Bottom of the lowest band, from local energies, in a tetragonal lattice with space group P4nc

A particle in the infinite continuum has H = −∇² + V, where

V = −C₁ − C₂ + 0.8 C₃
C₁ = cos x cos z + cos y cos z
C₂ = sin 2x sin y − sin x sin 2y
C₃ = sin 2z

The coordinates are the phases bᵢ·r of the cell's reciprocal basis, so ∇² = ∂x² + ∂y² + 1.5∂z², with energies in units of ħ²b₁²/2m. Reciprocal vectors G = (h, j, l) have integer entries, and |G|² = h² + j² + 1.5l². Bound the least energy E₀, which is measured from V's mean.

Bounds are rounded outwards (lower ones down, upper ones up). Percentages come from the printed numbers.

Term by term V ≥ −(1×2 + 1×2 + 0.8×1) = −4.8, and subdividing the cell proves V ≥ v = −2.47. To improve on E₀ ≥ −2.47, write H = (∇ + ∇S)†·(∇ + ∇S) + ε, with S real and periodic. Here ε = V + ∇²S − |∇S|² is the local energy of exp(−S). The first term is nonnegative and annihilates exp(−S), so min ε ≤ E₀ ≤ max ε (Barta).

Build S from C₁, C₂ and C₃. Each symmetrized wave C below has −∇²C = tC, so its coefficient in ∇Cᵢ·∇Cⱼ is that in CᵢCⱼ times (tᵢ + tⱼ − t)/2.

wave | t | size at most
C₁ | 2.5 | 2
C₂ | 5 | 2
C₃ | 6 | 1
C₄ = cos x cos y | 2 | 1
C₅ = cos x sin z + cos y sin z | 2.5 | 2
C₆ = cos 2x + cos 2y | 4 | 2
C₇ = cos 2z | 6 | 1
C₈ = cos x cos y cos 2z | 8 | 1
C₉ = cos 3x cos y + cos x cos 3y | 10 | 2
C₁₀ = cos 2x cos 2z + cos 2y cos 2z | 10 | 2
C₁₁ = sin 2x sin y sin 2z − sin x sin 2y sin 2z | 11 | 2
C₁₂ = sin 3x sin y cos z − sin x sin 3y cos z | 11.5 | 2
C₁₃ = cos x sin 3z + cos y sin 3z | 14.5 | 2
C₁₄ = cos 4x + cos 4y | 16 | 2
C₁₅ = cos 3x cos 3y | 18 | 1
C₁₆ = cos 4x cos 2y + cos 2x cos 4y | 20 | 2
C₁₇ = cos 4z | 24 | 1

C₁² = 1/2 + C₄ + (1/4) C₆ + (1/2) C₇ + C₈ + (1/4) C₁₀, so |∇C₁|² = 5/4 + (3/2) C₄ + (1/8) C₆ − (1/4) C₇ − (3/2) C₈ − (5/8) C₁₀
C₁C₂ = (1/2) C₁₂, so ∇C₁·∇C₂ = −C₁₂
C₁C₃ = (1/2) C₅ + (1/2) C₁₃, so ∇C₁·∇C₃ = (3/2) C₅ − (3/2) C₁₃
C₂² = 1/2 − (1/2) C₄ − (1/4) C₆ + (1/2) C₉ − (1/4) C₁₄ − (1/2) C₁₅ + (1/4) C₁₆, so |∇C₂|² = 5/2 − 2 C₄ − (3/4) C₆ + (3/4) C₁₄ + 2 C₁₅ − (5/4) C₁₆
C₂C₃ = C₁₁, so ∇C₂·∇C₃ = 0
C₃² = 1/2 − (1/2) C₁₇, so |∇C₃|² = 3 + 3 C₁₇

For S = s₁C₁ + s₂C₂ + s₃C₃, ε has mean −1.25 s₁² − 2.5 s₂² − 3 s₃², and its terms include C₁ times −1 − 2.5 s₁, C₂ times −1 − 5 s₂ and C₃ times 0.8 − 6 s₃.

The coefficients −0.4, −0.2 and 2/15 would make ∇²S cancel V. Tuned for a term-by-term estimate, S = −0.24 C₁ − 0.2 C₂ + 0.13 C₃ gives
ε = −0.2227 − 0.4 C₁ + 0.02 C₃ − 0.0064 C₄ + 0.0936 C₅ + 0.0228 C₆ + 0.0144 C₇ + 0.0864 C₈ + 0.036 C₁₀ + 0.096 C₁₂ − 0.0936 C₁₃ − 0.03 C₁₄ − 0.08 C₁₅ + 0.05 C₁₆ − 0.0507 C₁₇.
The waves add up to at most 1.9019 in size, so E₀ ≥ −2.125.

Tuned for the true minimum, S = −0.24 C₁ − 0.15 C₂ + 0.12 C₃ gives
ε = −0.17145 − 0.4 C₁ − 0.25 C₂ + 0.08 C₃ − 0.0414 C₄ + 0.0864 C₅ + 0.009675 C₆ + 0.0144 C₇ + 0.0864 C₈ + 0.036 C₁₀ + 0.072 C₁₂ − 0.0864 C₁₃ − 0.016875 C₁₄ − 0.045 C₁₅ + 0.028125 C₁₆ − 0.0432 C₁₇.
At (0, 0, 0), ε ≈ −0.886, and subdivision proves −0.930 ≤ ε ≤ 0.81 everywhere.

Since min ε is concave in S, it can be maximized numerically, and then proved by subdivision. The listed waves join S in order of their terms' sizes in the last ε above. The shortfall is measured from the upper end of −0.3488 ≤ E₀ ≤ −0.3487, which Ritz's method and a Schur complement give in 491 fully symmetric functions (the ground state is positive, so it has that symmetry).

waves in S | rounded coefficients of C₁, C₂, C₃ | E₀ ≥ | relative shortfall | time
C₁, C₂ and C₃ | −0.23, −0.15, 0.12 | −0.924 | 165% | 43 ms
+ C₅, C₁₃ | −0.29, −0.17, 0.095 | −0.656 | 88% | 0.3 s
+ C₈, C₁₀, C₁₂ | −0.34, −0.17, 0.10 | −0.596 | 71% | 0.5 s
+ C₄, C₁₄, C₁₅, C₁₆, C₁₇ | −0.35, −0.19, 0.12 | −0.469 | 34% | 0.7 s
+ C₆, C₇, C₉, C₁₁ | −0.34, −0.19, 0.13 | −0.457 | 31% | 0.7 s
+ 17 more from the previous row's ε | −0.35, −0.19, 0.13 | −0.406 | 16% | 1.3 s

Add one wave to C₁, C₂ and C₃ and optimize again, for six of the 14 others. C₅ with a rounded coefficient of 0.061 gives E₀ ≥ −0.708 (removing 38% of the shortfall), C₈ with 0.051 gives −0.753 (30%), C₁₀ with 0.015 gives −0.793 (23%), C₁₃ with −0.0098 gives −0.785 (24%) and C₁₆ with −0.0024 gives −0.863 (11%). C₁₂ removes little or nothing.

Second-order perturbation theory gives −1²×(1/2)/2.5 − 1²×(1/2)/5 − 0.8²×(1/2)/6 ≈ −0.3533, which is provably too low, by about 1.3% of |E₀|.